Ising model on the quartz net, with J₁, J₃ and h

The infinite quartz net has sites (1,0,0), (0,1,1), (1,1,2), repeated with periods (2,0,0), (0,2,0) and (0,0,3), with metric R² = 2x² + 2xy + 2y² + z². Each site has a spin σ = ±1, and H = Σ J σᵢσⱼ − Σ h σᵢ, counting each pair once, with couplings labelled by symmetry class.

class | R² | example | pairs per site
1 | 3 | (1,0,0) to (0,1,1) | 2
3 | 7 | (−1,0,0) to (0,1,1) | 2

Bound the ground-state energy per site, E₀, for (J₁, J₃, h) = (−4, 2, 1), (3, −1, 5) and (−5, 2, 2).

With spatial averages M = ⟨σ⟩ and C = ⟨σᵢσⱼ⟩, the energy per site is E = 2J₁C₁ + 2J₃C₃ − hM. An inequality that holds in every state of a small cluster can be averaged over all the cluster's symmetry images. That makes it a linear constraint on these moments in any configuration, periodic or not. Below, a, b, c, … are the values on a cluster's sites, in order, and brackets give the classes of their pairs. Each step adds a constraint that the last optimum violates, and minimizes E again. The steps were picked from a wider search, with the final certificate known.

For (−4, 2, 1), E = −M − 8C₁ + 4C₃. Term by term, E ≥ −13 at the moments (M, C₁, C₃) = (1, 1, −1).
On the pair a (−1,0,0), b (0,1,1) [in class 3], L₁ = ⟨(1−a)(1−b)⟩ = 1 − 2M + C₃ ≥ 0. It was −2 at the last optimum; now linear programming gives E ≥ −12 at (0, 1, −1).
On the tetrahedron a (0,1,1), b (1,0,0), c (1,1,−1), d (1,2,0) [ab, bc, cd in class 1; da in 3], one of a = b, b = c, c = d, d ≠ a must fail. Their failure rates obey 3(1 − C₁)/2 + (1 + C₃)/2 ≥ 1, or L₂ = 2 − 3C₁ + C₃ ≥ 0. It was −2; now E ≥ −20/3 at (0, 1/3, −1).
The certificate is E + 20/3 = (1/2)L₁ + (8/3)L₂ + (5/6)(1 + C₃), in which no term is negative. From above, a search of periodic cells suggests σ = −1 only where 2x − 2y + 3z ≡ 0, 1, 2 mod 6 (18-site cell). Per cell 12 of 36 and 36 of 36 pairs are antiparallel, which matches the optimum, so E₀ = −20/3.
Relative to the ordering energy (a uniformly random configuration’s energy minus this one’s), 20/3, the gap went 95%, 80%, 0, and dropping one constraint reopens it to 15% (L₁) or 80% (L₂). For general couplings the multipliers are h/2 on L₁, −2J₁/3 on L₂ and (4J₁ + 12J₃ − 3h)/6 on (1 + C₃). Varying h alone, the proof holds for 0 ≤ h ≤ 8/3. Above 8/3 the structure is beaten by σ = +1 everywhere, with moments (1, 1, 1).

For (3, −1, 5), E = −5M + 6C₁ − 2C₃. With L₁ and L₂, E ≥ −13 at (1, −1, 1).
On (1,0,0), (0,1,1) [in class 1], L₃ = ⟨(1−a)(1−b)⟩ = 1 − 2M + C₁ ≥ 0. It was −2; now E ≥ −8 at (0, −1, 1).
On the tetrahedron a (0,1,1), b (1,2,0), c (1,1,−1), d (1,0,0) [bc, cd, da in 1; ab in 3], one of a = b, b ≠ c, c ≠ d, d ≠ a must fail. Their failure rates obey (1 − C₃)/2 + 3(1 + C₁)/2 ≥ 1, or L₄ = 2 + 3C₁ − C₃ ≥ 0. It was −2; now E ≥ −17/3 at (1/3, −1/3, 1).
The certificate is E + 17/3 = (5/2)L₃ + (7/6)L₄ + (5/6)(1 − C₃). Take σ = −1 only where x − y ≡ 0 mod 3 (9-site cell). Per cell 12 of 18 and 0 of 18 pairs are antiparallel, which matches the optimum, so E₀ = −17/3.
Relative to the ordering energy, 17/3, the gap went 129%, 41%, 0, and dropping one constraint reopens it to 59% (L₃) or 41% (L₄). For general couplings the multipliers are h/2 on L₃, (4J₁ − h)/6 on L₄ and (h − 4J₁ − 12J₃)/6 on (1 − C₃). Varying h alone, the proof holds for 0 ≤ h ≤ 12. Above 12 the structure is beaten by σ = +1 everywhere, with moments (1, 1, 1).

For (−5, 2, 2), E = −2M − 10C₁ + 4C₃. With L₁ to L₄, E ≥ −8 at (1, 1, 1).
The certificate is E + 8 = L₁ + 3L₂ + (1 − C₁). Take σ = +1 everywhere. Per cell 0 of 6 and 0 of 6 pairs are antiparallel, which matches the optimum, so E₀ = −8.
Relative to the ordering energy, 8, dropping one constraint reopens the gap to 8.3% (L₁) or 75% (L₂). As C₃ = 1 + L₂ − 3(1 − C₁), and C₃ ≤ 1 always, any configuration within ε of E₀ has 1 − 3ε ≤ C₃ ≤ 1.

The searches whose results were kept took 0.7 s.